Vibrational levels v = 0 to 6 of ⁹Be¹⁹F⁻

The ¹Σ⁺ state of ⁹Be¹⁹F⁻, not rotating, is modelled in cm⁻¹ on the whole line by

H = −13.35 d²/dx² + V, V = 19330y² + 300y³ + 600y⁴ + 800y⁵ + 900y⁶, y = 1 − e⁻ˣ < 1.

Here x = 2.2(r − 1.428) for a bond length r in Å, and the reduced mass 6.1126 u gives the kinetic coefficient K = 13.35. V was fitted to CCSD(T)/def2-TZVPPD energies from 1.20 to 1.87 Å (rms error 2 cm⁻¹ about its unrounded minimum) and made to keep a single well outside that range; the rounded numbers define H.

Enclose the eigenvalues E₀ < … < E₆. Could a single Morse curve have these 7 levels? All claims are about this model, not about experiment.

Bounds, including derived ones and any figure marked "at least", are rounded outwards (lower ones down, upper ones up). Unless stated otherwise, widths and differences come from the printed numbers.

A lower bound on E₆ from a trial function needs one on E₇ first. The Morse curve M = 19600(y + 0.003)² − 47 lies under V, since V − M ≈ 46.82 − 117.6y − 270y² + 300y³ + 600y⁴ + 800y⁵ + 900y⁶ is never negative for y ≤ 1 (Sturm's theorem). Its levels, 1026.123(v + ½) − 13.35(v + ½)² − 47, are lower bounds by the min–max principle: E₀ ≥ 462.7, E₁ ≥ 1462.1, E₂ ≥ 2434.8, E₃ ≥ 3380.8, E₄ ≥ 4300.2, E₅ ≥ 5192.8, E₆ ≥ 6058.7 and E₇ ≥ 6897.9.

As trial functions take φ_v = exp(−(37.93 − v)x − 38.34e⁻ˣ) L_v^(75.86 − 2v)(76.68e⁻ˣ), with L a Laguerre polynomial. They are the eigenfunctions of a Morse curve close to 19624(y + 0.00235)², and their mean energies ε and variances σ² are rational. Kato's inequalities, ε − σ²/(β − ε) ≤ E_v ≤ ε + σ²/(ε − α) for E_(v−1) ≤ α < ε < β ≤ E_(v+1), pass each level's best bound so far to its neighbour. Going down, the first step is 6094.427 − 702.3/(6897.9 − 6094.427) for E₆. Going up from E₀ ≤ 505.13, the first step is 1496.449 + 255.6/991.319 for E₁.

v | ε | σ² | lower | upper
0 | 505.129 | 103.2 | 505.02 | 505.13
1 | 1496.449 | 255.6 | 1496.18 | 1496.71
2 | 2463.445 | 318.1 | 2463.10 | 2463.78
3 | 3406.454 | 297.3 | 3406.13 | 3406.77
4 | 4325.778 | 258.1 | 4325.48 | 4326.06
5 | 5221.689 | 328.8 | 5221.31 | 5222.06
6 | 6094.427 | 702.3 | 6093.55 | 6095.24

Lehmann's method uses all functions at once: if (H − λ)(H − 6897.9) is negative on a j-dimensional space, at least j levels lie between λ and 6897.9, and as at most 7 lie below that, E_(7−j) > λ. Take exp(−(31.93 + k)x − 38.34e⁻ˣ) for k = 0, …, N − 1, which span φ₀ to φ₆ at N = 7. With Ritz values from above, the widths for some of the levels, in parts per million of the fundamental (991.4 cm⁻¹), are as follows. The first row is the table above, and the others are taken before rounding. Only the first row's time includes optimizing the exponents.

functions | E₀ | E₁ | E₃ | E₄ | E₅ | E₆ | time
one each | 110 | 530 | 650 | 590 | 760 | 1700 | 700 ms
N = 7 | <0.001 | 0.0048 | 6.4 | 56 | 150 | 730 | 6 ms
N = 11 | <0.001 | <0.001 | 0.0026 | 0.051 | 0.18 | 76 | 10 ms
N = 15 | <0.001 | <0.001 | <0.001 | <0.001 | <0.001 | 0.0077 | 10 ms

For v = 3 and 4, ε is provably below E_v (by up to 0.027), so the mean alone would have been a false upper bound. The best of these enclosures for ⁹Be¹⁹F⁻, rounded outwards, are:

v | E_v | E_v − 2E_(v−1) + E_(v−2)
0 | [505.03262, 505.03263] | –
1 | [1496.39001, 1496.39002] | –
2 | [2463.43662, 2463.43663] | [−24.31080, −24.31076]
3 | [3406.48052, 3406.48053] | [−24.00273, −24.00269]
4 | [4325.78940, 4325.78941] | [−23.73504, −23.73500]
5 | [5221.59284, 5221.59286] | [−23.50546, −23.50541]
6 | [6094.08480, 6094.08482] | [−23.31152, −23.31145]

A Morse spectrum has equal second differences, so these levels are not one. Extrapolating it from the lowest three gives 15E₂ − 24E₁ + 10E₀ for v = 6. That lies in [6088.51502, 6088.51551], and is too low by at least 5.5 cm⁻¹.

Gaps and ratios use the printed bounds unless stated. Intermediate decimals and uncertified values are each rounded from full precision.